Weighted clusters for the spin-1 bilinear-biquadratic model on a three-coordinated hexagonal net, J = (1, 0.2, 1), b = 0.2

Spins 1 sit on an infinite three-coordinated hexagonal net. Its 3D cell has twelve sites (A1 to A12), and A4(0,0,−1) is A4 shifted by (0,0,−1) cells. Each cell's 18 bonds form three symmetry classes:
class 1, J₁ = 1: A1–A4(0,0,−1), A2–A3, A5–A12, A6–A7, A8–A11, A9–A10 (making dimers)
class 2, J₂ = 0.2: A1–A2, A3–A4, A5–A6, A7–A12(0,0,−1), A8–A10(−1,0,0), A9–A11(1,0,1) (making dimers)
class 3, J₃ = 1: A1–A5, A2–A8, A3–A7(0,1,1), A4–A9, A6–A11(0,−1,0), A10–A12 (making dimers)
H = Σ J [Sᵢ·Sⱼ + b (Sᵢ·Sⱼ)²] counts each bond once, with b = 0.2 and ħ = 1. Bound the ground-state energy per site, e.

Bounds are rounded outwards (lower ones down, upper ones up). Unless stated otherwise, gaps and percentages come from the printed numbers.

Let c₁, c₂, c₃ be the means of ⟨S·S⟩ over each class and q₁, q₂, q₃ those of ⟨(S·S)²⟩ over each class. Then e = 0.5 c₁ + 0.1 c₂ + 0.5 c₃ + 0.1 q₁ + 0.02 q₂ + 0.1 q₃. One bond has S·S = −2, −1, 1 at total spin 0, 1, 2, with levels −1.2, −0.8, 1.2 in classes 1 and 3; −0.24, −0.16, 0.24 in class 2. Term by term, e ≥ −1.2 − (1/2) × 0.24 = −1.3200.

Any state bounds e from above. These repeat a unit along the given cell vectors, perhaps with commuting or disjoint gates on top, so that interval arithmetic can evaluate them on the infinite lattice.
optimized unit | repeated by | e ≤
twelve unentangled spins | (1,0,0) (0,1,0) (0,0,1) | −0.66 + 10⁻⁶
one 9-site, one 8-site and one 7-site cluster | (1,0,0) (0,1,0) (0,0,2) | −0.8644
one 10-site and two 7-site clusters joined by four 3-site gates | (1,1,−1) (1,0,0) (0,1,1) | −0.9231

For Anderson's cluster bound, spread one cell's total couplings, 6 for c₁, 1.2 for c₂, 6 for c₃, 1.2 for q₁, 0.24 for q₂ and 1.2 for q₃, over the matching terms in a cluster, to make an operator W. Averaged over its symmetry copies, ⟨W⟩ = 12e in the ground state, so e ≥ λ/12 for its lowest eigenvalue λ. The weights can be tuned, and other terms added with weights that cancel over equivalent places, since neither changes that average. These are five of 37 clusters tried with tuned weights, each the best trade-off of bound and simplicity in its size range, except IV, picked as a weaker contrast:
I, A1 with its three neighbours and one further site: A1, A4(0,0,−1), A5, A2, A9(0,0,−1)
II, A1 with its three neighbours and two further sites: A1, A4(0,0,−1), A5, A2, A12, A9(0,0,−1)
III, A1 with its three neighbours and four further sites: A1, A4(0,0,−1), A5, A2, A12, A9(0,0,−1), A3, A8
IV, a class-1 bond with its four neighbours and two further sites: A1, A4(0,0,−1), A5, A9(0,0,−1), A2, A3(0,0,−1), A6, A11(1,0,0)
V, a class-2 bond with its four neighbours and four further sites: A1, A2, A3, A4(0,0,−1), A5, A8, A11, A12, A9(0,0,−1), A7(0,1,1)

The table has certified lower bounds on e, with the number of free weights in brackets. The gap is from a row's best bound to the best trial state's energy, relative to 1.2164, that state's depth below the infinite-temperature energy 22/75.
cluster | sites | bonds by class | equal weights | tuned weights | added pair terms | added four-site terms | gap | seconds
I | 5 | 1+1+2 | −1.0099 | −1.0055 (2) | −1.0054 (4) | none free | 6.8% | 0.1
II | 6 | 2+1+2 | −1.0242 | −0.9978 (4) | −0.9974 (8) | none free | 6.1% | 0.2
III | 8 | 3+1+3 | −0.9899 | −0.9763 (8) | −0.9713 (20) | −0.9713 (38) | 4.0% | 2
IV | 8 | 1+4+2 | −1.0156 | −1.0027 (2) | −0.9891 (4) | none free | 5.4% | 0.9
V | 10 | 4+1+4 | −0.9992 | −0.9730 (4) | −0.9710 (8) | not run | 3.9% | 24
On V, tuned weights close 34% of the gap from −0.9992 and added pair terms 2.6%.

Number the sites of III from 1 to 8. Each row's terms share its weight evenly.
for | terms | equal weight | mean in a ground state of that W | tuned weight
c₁ | 1–2 | 2 | −1.312 | 3.61
c₁ | 3–5 | 2 | −1.537 | 1.08
c₁ | 4–7 | 2 | −1.431 | 1.31
c₂ | 1–4 | 1.2 | −0.824 | 1.2
c₃ | 1–3 | 2 | −1.312 | 3.61
c₃ | 2–6 | 2 | −1.537 | 1.08
c₃ | 4–8 | 2 | −1.431 | 1.31
q₁ | 1–2 | 0.4 | 2.184 | 0.68
q₁ | 3–5 | 0.4 | 2.631 | 0.16
q₁ | 4–7 | 0.4 | 2.428 | 0.36
q₂ | 1–4 | 0.24 | 1.809 | 0.24
q₃ | 1–3 | 0.4 | 2.184 | 0.68
q₃ | 2–6 | 0.4 | 2.631 | 0.16
q₃ | 4–8 | 0.4 | 2.428 | 0.36
Equal weights let c₃ be −1.537 on 2–6 but −1.312 on the equivalent 1–3. Tuning gives these two terms the weights 1.1 and 3.6, and both means become −1.405 in a mixture of the tuned W's lowest states. For total Sᶻ = 0, 1, 2, 3, 4, W's lowest levels are −11.7149, −11.7149, −11.7149, −10.4152, −8.6692, and no other sector goes below the least of them. With these rounded weights, interval Cholesky factorization proves W ≥ −11.7149, so e ≥ −0.9763.

That optimum still tells apart operators that the lattice makes equivalent. Added terms equalize the sets (a) and (b) in turn, each the best of up to four tried, using six of the twelve further free weights.
set | added terms | mean just before its turn | weight
(a) | S·S on 1–5 | 0.811 | −1.029
(a) | S·S on 1–6 | 0.811 | −1.027
(a) | S·S on 2–3 | 0.836 | 1.618
(a) | S·S on 7–8 | 0.946 | 0.438
(b) | (S·S)² on 1–5 | 1.032 | 0.844
(b) | (S·S)² on 1–6 | 1.032 | 0.841
(b) | (S·S)² on 2–3 | 1.027 | −1.657
(b) | (S·S)² on 7–8 | 1.030 | −0.028
The 14 earlier weights are now 3.71, 0.866, 1.424, 1.2, 3.71, 0.866, 1.424, 0.536, 0.434, 0.23, 0.24, 0.536, 0.434, 0.23. With this rounding, W ≥ −11.6559, so e ≥ −0.9714, a gain of 0.0049. With unrounded weights, the two steps bring 93% and 7% of the gain. The table's −0.9713 comes from a separate certificate, with all 20 free weights tuned to seven decimals.

The best lower bound is the table's entry for V with added pair terms, whose certificate isn't printed. So −0.9710 ≤ e ≤ −0.9231, which is 0.2631 to 0.3110 below the unentangled state's −0.66. Diagonalizing 12 sites with periods (1,0,0) (0,1,0) (0,0,1) gives an uncertified −0.9605.
uncertified mean | optimum of cluster V | best trial state | difference × coefficient in e
c₁ | −1.4035 | −1.3589 | 0.0223
c₂ | −0.6892 | −0.3926 | 0.0297
c₃ | −1.4037 | −1.3590 | 0.0224
q₁ | 2.3356 | 2.2209 | −0.0115
q₂ | 1.7247 | 1.5431 | −0.0036
q₃ | 2.3358 | 2.2209 | −0.0115
The last column adds up to 0.0478, which differs from cluster V's gap of 0.0479 owing to rounding.

Retuning cluster III, without added terms, at other values of b gives these bounds, beside some of its uncertified means:
b | e ≥ | q₁ | q₂ | q₃
−0.4 | −2.6120 | 2.68 | 1.81 | 2.68
−0.2 | −2.0468 | 2.61 | 1.81 | 2.61
0 | −1.4984 | 2.51 | 1.81 | 2.51
0.4 | −0.5097 | 1.79 | 1.56 | 1.79
0.6 | −0.1708 | 1.32 | 1.48 | 1.32
1 | 0.3448 | 1.06 | 1.24 | 1.06
Used as a trial state at another b, the original ground state has energy e + (0.5 q₁ + 0.1 q₂ + 0.5 q₃)(b − 0.2), which can't be below that row's bound. Since e ≤ −0.9231, b = 0.4 gives 0.5 q₁ + 0.1 q₂ + 0.5 q₃ ≥ (−0.5097 + 0.9231)/0.2 ≥ 2.067 and b = −0.2 gives 0.5 q₁ + 0.1 q₂ + 0.5 q₃ ≤ (−2.0468 + 0.9231)/(−0.4) ≤ 2.810.